Barta bounds for the 2pπ level of NaH¹¹⁺ at R = 1.2

An electron in ℝ³ has H = −½Δ − 11/r_A − 1/r_B in atomic units, with A and B fixed 1.2 apart. With ξ = (r_A+r_B)/1.2 and η = (r_B−r_A)/1.2, 2pπ is ρe^(iφ)f(ξ)g(η), in cylindrical ρ and φ, where f has no node and g has no node. We enclose its energy E without any integral.

Bounds are rounded outwards (lower ones down, upper ones up). Gaps come from the printed bounds.

The atomic ψ = ρe^(iφ)exp(−(11/2)r_A) has Hψ/ψ = −121/8 − 1/r_B, which has no floor. With both cusps, ρe^(iφ)exp(−(11/2)r_A − (1/2)r_B) has Hψ/ψ = −61/4 − (11/4)cos θ, where AB subtends θ at the electron, so −18 ≤ E ≤ −25/2.

For E = −(25/18)p², 2r_Ar_B(H−E) acts on fg as the sum of
X = −(ξ²−1)∂² − 4ξ∂ + p²(ξ²−1) − 14.4ξ and Y = −(1−η²)∂² + 4η∂ + p²(1−η²) − 12η.
X's lowest eigenvalue α and Y's lowest β grow with p and cancel at 2pπ, so α + β ≥ 0 at some p proves E ≥ −(25/18)p². By Barta's inequality they lie within the ranges of Xf/f and Yg/g for positive trial functions.

From below, take p = 3.405, t = (ξ−1)/(ξ+1) in [0,1), and f = (ξ+1)^(0.12) e^(−3.405ξ)h(t). Then Xf/f has the term (6.81×2.12 − 14.4)ξ ≥ 0.0372, and the rest is −1.0572 − 0.1344t − [t(1−t)²h″ + (2 − 15.38t − 0.24t²)h′]/h. Put h = exp(∫v dt) with v = 0.01. That makes the rest
−1.0772 + 0.0193t + 0.0026t² − 0.0001t³,
which runs from −1.0772 at t = 0 to −1.0554 at 1. Adding the ξ term's 0.0372, α ≥ −1.040.
Put g = exp(∫v dη) with v = 3.03 + 0.3η. Then Yg/g = 11.5940 − 12η − 11.5940η² − (1−η²)(9.4809 + 1.818η + 0.09η²) + 4η(3.03 + 0.3η)
= 2.1131 − 1.698η − 1.0031η² + 1.818η³ + 0.09η⁴,
whose turning and end values are 1.0800 at η = −1, 2.5179 at −0.41, 1.0708 at 0.75 and 1.3200 at 1. So β ≥ 1.070, α + β ≥ 0.03, and E ≥ −(25/18)(3.405)² ≥ −16.11. Here and below, coefficients are shown rounded, but each step and value uses the exact ones.

From above, take p = 3.38, and f = (ξ+1)^(0.13) e^(−3.38ξ)h(t). Then Xf/f has the term (6.76×2.13 − 14.4)ξ ≤ −0.0012, and the rest is −1.1388 − 0.1469t − [t(1−t)²h″ + (2 − 15.26t − 0.26t²)h′]/h. Put h = exp(∫v dt) with v = 0.01. That makes the rest
−1.1588 + 0.0056t + 0.0028t² − 0.0001t³,
which runs from −1.1588 at t = 0 to −1.1505 at 1. Adding the ξ term's −0.0012, α ≤ −1.151.
Put g = exp(∫v dη) with v = 3.22 + 0.05η. Then Yg/g = 11.4244 − 12η − 11.4244η² − (1−η²)(10.4184 + 0.322η + 0.0025η²) + 4η(3.22 + 0.05η)
= 1.006 + 0.558η − 0.8085η² + 0.322η³ + 0.0025η⁴,
whose turning and end values are −0.6800 at η = −1, 1.1233 at 0.49 and 1.0800 at 1. So β ≤ 1.124, α + β ≤ −0.027, and E ≤ −(25/18)(3.38)² ≤ −15.867.

At p = 3.405, α's floor −1.040 becomes −1.16 without the coefficient 0.01. At p = 3.405, β's floor 1.070 becomes −10.80 without the coefficient 3.03 and −0.12 without the coefficient 0.3. Without (ξ+1)^(0.12), Xf/f would fall like −0.78ξ and give no bound.

Tuning p and the polynomials in the two exponents, of the listed degrees in t and η, gives these bounds on E. It starts from a fit to the finite-difference results below. The slack is how far the floors lie under α and β at the true p.
degrees | lower | upper | gap/(−E) | slack under α, β | time
0, 0 | −53.2 | −4.0 | 309% | 0.1, 13 | 2 ms
0, 1 | −18.1 | −15.8 | 14% | 0.1, 1 | 20 ms
1, 2 | −16.05 | −15.92 | 0.82% | 1×10⁻⁵, 0.1 | 50 ms
1, 3 | −15.951 | −15.930 | 0.13% | 1×10⁻⁵, 0.02 | 50 ms
2, 4 | −15.9340 | −15.9314 | 0.016% | <10⁻⁶, 0.002 | 90 ms
3, 6 | −15.931830 | −15.931732 | 0.00062% | <10⁻⁶, 6×10⁻⁵ | 0.1 s
4, 8 | −15.9317632 | −15.9317589 | 2.7×10⁻⁵% | <10⁻⁶, 2×10⁻⁶ | 0.2 s

Finite differences, uncertified, give E ≈ −15.9318 and α = −β ≈ −1.123. At degree 2, the best Yg/g touches its floor at −1.00 (weight 0.06) and 0.76 (weight 0.94), the weights being the Lagrange multipliers of the search for the highest floor. As a distribution these have ⟨η⟩ = 0.65 and ⟨η²⟩ = 0.60, against the true 0.72 and 0.56.